Quantum bond vibrations in a C₁₉H₁₅ skeleton with one five-membered ring and two six-membered rings

In a Su–Schrieffer–Heeger model without Coulomb terms, 19 π electrons in all, each of spin ½, move on 19 carbon atoms, bonded along 1–2–3–4–5–6–7–8–9–10–11–12–13–14–5, 7–12, 8–15–16–17–18–19–15. The one-electron matrix h has −t on each of the 21 bonds, and each t is the coordinate of its own untruncated oscillator, with the potential (t − 1)²/κ and the quantum ω. In units of an unstrained bond's hopping, κ = 0.8 and ω = 0.05. Enclose the ground energy E, counted from the free oscillators' zero-point energy.

Bounds are rounded outwards (lower ones down, upper ones up), and both terms of a bond's energy are rounded so as to lower it. The tables' gaps come from the printed numbers.

At t = 1, det(x + h) = (x² + x − 1)(x¹⁷ − x¹⁶ − 19x¹⁵ + 18x¹⁴ + 145x¹³ − 129x¹² − 576x¹¹ + 477x¹⁰ + 1288x⁹ − 983x⁸ − 1633x⁷ + 1134x⁶ + 1117x⁵ − 693x⁴ − 361x³ + 194x² + 40x − 18). The occupied Hückel levels are −2.439, −2.108, −1.854, −1.528, −1.367, −1.110, −0.860, −0.618, −0.552, −0.323, the last singly, which before rounding give −25.196. A Lewis structure that doubles 2–3, 4–5, 6–7, 8–15, 9–10, 11–12, 13–14, 16–17, 18–19, at t = 1.8, gives E ≤ −9·2.8 = −25.2.

At any geometry the electrons' energy is at least −tr|X|, with X = h − μ, and tr|X| ≤ tr(A + XA⁻¹X)/2 for every matrix A > 0. That is quadratic in the t's, so H lies above a set of softened harmonic oscillators. For μ = 0 and a diagonal A, each atom adds −A/2. A bond gains −ct², with c the mean of 1/A on its two atoms, and its ground energy is −c/(1 − κc) + (ω/2)(√(1 − κc) − 1).
A = 2.3, as in McClelland's bound, gives E ≥ −19·1.15 − 21(0.6667 + 0.0049) = −35.9536. Better, take A = 1.7 on the one atom with one bond, 2.2 on the 13 atoms with two bonds and 2.6 on the five atoms with three bonds:
one bond of type 1–2: c = 195/374, 1 − κc = 109/187, energy −0.8945 − 0.006
eight bonds of type 2–2: c = 5/11, 1 − κc = 7/11, energy −0.7143 − 0.0051
nine bonds of type 2–3: c = 60/143, 1 − κc = 95/143, energy −0.6316 − 0.0047
three bonds of type 3–3: c = 5/13, 1 − κc = 9/13, energy −0.5556 − 0.0042
So E ≥ −(1·1.7 + 13·2.2 + 5·2.6)/2 − 1·0.9005 − 8·0.7194 − 9·0.6363 − 3·0.5598 = −35.7118.

From above, relaxing the bonds to t = 1 + κp, with p the bond order, moves the levels to −3.53, −3.09, −2.75, −2.33, −2.01, −1.65, −1.31, −1.08, −0.95, −0.43, at an elastic cost of 6.364. From the unrounded levels, that determinant gives E ≤ −31.486, and mixing in states with one phonon and one electron–hole pair gives E ≤ −31.527 (20 ms). The tables give upper minus lower bound relative to the upper bound's gain over Hückel, here 6.331. The choice A = |X|, with μ at the Fermi level, makes the inequality exact at one geometry, but here μ lies on the half-filled level, so |X| is singular. The first two rows are worked above, and the last bound is a separate certificate with a full matrix A.
A | E ≥ | gap
a number | −35.9536 | 70%
by number of bonds | −35.7118 | 66%
optimized (0.2 s) | −31.864 | 5.3%

The optimized A leaves frequencies of 0.07 to 0.82 times ω. Against the determinant it loses 0.378, 45% of that in the potential's minimum and 55% in zero-point energy, while the phonon admixture gains 0.041. Uncertified:
bonds | relaxed t | mean t in the lower bound
1–2 | 1.73 | 1.73
2–3 | 1.31 | 1.31
3–4 | 1.68 | 1.67
4–5 | 1.32 | 1.31
5–6 | 1.51 | 1.52
5–14 | 1.44 | 1.43
6–7 | 1.49 | 1.48
7–8 | 1.36 | 1.37
7–12, 12–13 | 1.42 | 1.42
8–9 | 1.46 | 1.49
8–15 | 1.42 | 1.38
9–10 | 1.54 | 1.51
10–11 | 1.53 | 1.54
11–12 | 1.45 | 1.44
13–14 | 1.60 | 1.60
15–16, 15–19 | 1.38 | 1.40
16–17, 18–19 | 1.62 | 1.58
17–18 | 1.37 | 1.40

one change | range of relaxed t | E ≥, optimized A | E ≤ | gap
ω = 0.03 | as above | −31.780 | −31.511 | 4.3%
ω = 0.3 | as above | −32.769 | −31.695 | 17%
ω = 0.5 | as above | −33.385 | −31.803 | 24%
ω = 1 | as above | −34.771 | −32.016 | 40%
κ = 0.1 | 1.05 to 1.09 | −26.055 | −25.981 | 9.4%
κ = 0.2 | 1.09 to 1.17 | −26.885 | −26.768 | 7.4%
κ = 0.3 | 1.14 to 1.26 | −27.712 | −27.557 | 6.6%
κ = 1.2 | 1.41 to 2.13 | −35.241 | −34.736 | 5.3%
κ = 1.5 | 1.46 to 2.42 | −37.803 | −37.160 | 5.4%